Solvable potentials from below for a well with exponential walls

(a) A particle on the line has H = −d²/dx² + V with V = 9e^(−2x) − (1/2)e^(−x) + e^x + e^(2x) (ħ²/2m = 1). E₀ < E₁ < … are its levels. Bound the first levels from below, each by its own solvable potential, and enclose the spacing E₁ − E₀.
(b) As in (a), with V = 9e^(−2x) − 9e^(−x) + e^x + e^(2x).

Bounds are rounded outwards (lower ones down, upper ones up). Percentages and bounds on E₁ − E₀ come from the rounded numbers as printed.

(a) Put y = e^(−x) > 0, so that y′ = −y and V = 9y² − y/2 + 1/y + 1/y².

By the min–max principle, V ≥ V₀ + C everywhere puts each level at least C above the matching level of V₀. The best V₀ can differ for each n.

Level n = 0. The Morse potential V₀ = 9y² − 15y has levels eₙ = −(2 − n)² for n < 2, and a continuum from 0. Since
  y²(V − V₀ − 261/20) = 29y³/2 − 261y²/20 + y + 1 = (y − 11/20)²(29y/2 + 19/10) + (y − 13/20)² + 3y/800 + 11/4000 ≥ 0
min–max gives E₀ ≥ −4 + 261/20 = 181/20.

Level n = 1. The Morse potential V₀ = 9y² − 21y has levels eₙ = −(3 − n)² for n < 3, and a continuum from 0. Since
  y²(V − V₀ − 129/8) = 41y³/2 − 129y²/8 + y + 1 = (y − 1/2)²(41y/2 + 31/8) + (1/2)(y − 1/4)² ≥ 0
min–max gives E₁ ≥ −4 + 129/8 = 97/8.

Level n = 2. With the same comparison to V₀ = 9y² − 21y, min–max gives E₂ ≥ −1 + 129/8 = 121/8.

Upper bounds. The eigenvalues of H on any two-dimensional subspace, its Ritz values, lie above E₀ and E₁ in turn. Take φ = y⁵ e^(−8y) and the orthogonal χ = (y − 5/8)φ. Matrix elements are taken as (g, Hh) = ∫(g′h′ + Vgh). Averaging over the normalized φ², ⟨yⁿ⁺¹⟩/⟨yⁿ⟩ = (n + 10)/16, so ⟨1/y²⟩ = 32/9, ⟨1/y⟩ = 16/9, ⟨y⟩ = 5/8, ⟨y²⟩ = 55/128, ⟨y³⟩ = 165/512 and ⟨y⁴⟩ = 2145/8192. Then
  (φ, Hφ) = ⟨73y² − 161y/2 + 25 + 1/y + 1/y²⟩ = 4015/128 − 805/16 + 25 + 16/9 + 32/9 = 4373/384
  (φ, Hχ) = ⟨73y³ − 1073y²/8 + 1285y/16 − 117/8 + 3/(8y) − 5/(8y²)⟩ = 12045/512 − 59015/1024 + 6425/128 − 117/8 + 2/3 − 20/9 = −845/9216
  (χ, Hχ) = ⟨73y⁴ − 751y³/4 + 11209y²/64 − 8697y/128 + 609/64 − 55/(64y) + 25/(64y²)⟩ = 156585/8192 − 123915/2048 + 616495/8192 − 43485/1024 + 609/64 − 55/36 + 25/18 = 14297/18432
  ‖χ‖² = ⟨y² − 5y/4 + 25/64⟩ = 55/128 − 25/32 + 25/64 = 5/128
The Ritz values solve (E − 4373/384)(E − 14297/720) = 142805/663552, so E₀ ≤ 179971/11520 − √((48781/11520)² + 142805/663552) < 11.4 and E₁ ≤ 179971/11520 + √((48781/11520)² + 142805/663552) < 19.9.

So 9.0 ≤ E₀ ≤ 11.4 and 12.1 ≤ E₁ ≤ 19.9, which gives 0.7 ≤ E₁ − E₀ ≤ 10.9. Numerically (not certified) the levels are 11.16, 19.17 and 27.95, so the lower bounds 9.0, 12.1 and 15.1 miss by 27%, 88% and 160% of the first spacing.

(b) Put y = e^(−x) > 0, so that y′ = −y and V = 9y² − 9y + 1/y + 1/y².

Level n = 0. The Morse potential V₀ = 9y² − 15y has levels eₙ = −(2 − n)² for n < 2, and a continuum from 0. Since
  y²(V − V₀ − 91/12) = 6y³ − 91y²/12 + y + 1 = (y − 3/4)²(6y + 5/12) + (y − 7/8)² ≥ 0
min–max gives E₀ ≥ −4 + 91/12 = 43/12.

Level n = 1. The Morse potential V₀ = 9y² − 21y has levels eₙ = −(3 − n)² for n < 3, and a continuum from 0. Since
  y²(V − V₀ − 58/5) = 12y³ − 58y²/5 + y + 1 = (y − 3/5)²(12y + 25/9) + y²/45 + y/75 ≥ 0
min–max gives E₁ ≥ −4 + 58/5 = 38/5.

Level n = 2. The Morse potential V₀ = 9y² − 27y has levels eₙ = −(4 − n)² for n < 4, and a continuum from 0. Since
  y²(V − V₀ − 29/2) = 18y³ − 29y²/2 + y + 1 = (y − 1/2)²(18y + 7/2) + 1/8 ≥ 0
min–max gives E₂ ≥ −4 + 29/2 = 21/2.

Upper bounds. Take φ = y⁴ e^(−11y/2) and the orthogonal χ = (y − 8/11)φ. Averaging over the normalized φ², ⟨yⁿ⁺¹⟩/⟨yⁿ⟩ = (n + 8)/11, so ⟨1/y²⟩ = 121/42, ⟨1/y⟩ = 11/7, ⟨y⟩ = 8/11, ⟨y²⟩ = 72/121, ⟨y³⟩ = 720/1331 and ⟨y⁴⟩ = 720/1331. Then
  (φ, Hφ) = ⟨157y²/4 − 53y + 16 + 1/y + 1/y²⟩ = 2826/121 − 424/11 + 16 + 11/7 + 121/42 = 26743/5082
  (φ, Hχ) = ⟨157y³/4 − 1915y²/22 + 644y/11 − 117/11 + 3/(11y) − 8/(11y²)⟩ = 28260/1331 − 68940/1331 + 5152/121 − 117/11 + 3/7 − 44/21 = −1150/3993
  (χ, Hχ) = ⟨157y⁴/4 − 1332y³/11 + 15833y²/121 − 6791y/121 + 969/121 − 112/(121y) + 64/(121y²)⟩ = 28260/1331 − 959040/14641 + 1139976/14641 − 54328/1331 + 969/121 − 16/11 + 32/21 = 261473/307461
  ‖χ‖² = ⟨y² − 16y/11 + 64/121⟩ = 72/121 − 128/121 + 64/121 = 8/121
The Ritz values solve (E − 26743/5082)(E − 261473/20328) = 330625/263538, so E₀ ≤ 145/16 − √((154501/40656)² + 330625/263538) < 5.2 and E₁ ≤ 145/16 + √((154501/40656)² + 330625/263538) < 13.1.

So 3.5 ≤ E₀ ≤ 5.2 and 7.6 ≤ E₁ ≤ 13.1, which gives 2.4 ≤ E₁ − E₀ ≤ 9.6. Numerically (not certified) the levels are 5.00, 12.59 and 20.94, so the lower bounds 3.5, 7.6 and 10.5 miss by 20%, 66% and 138% of the first spacing.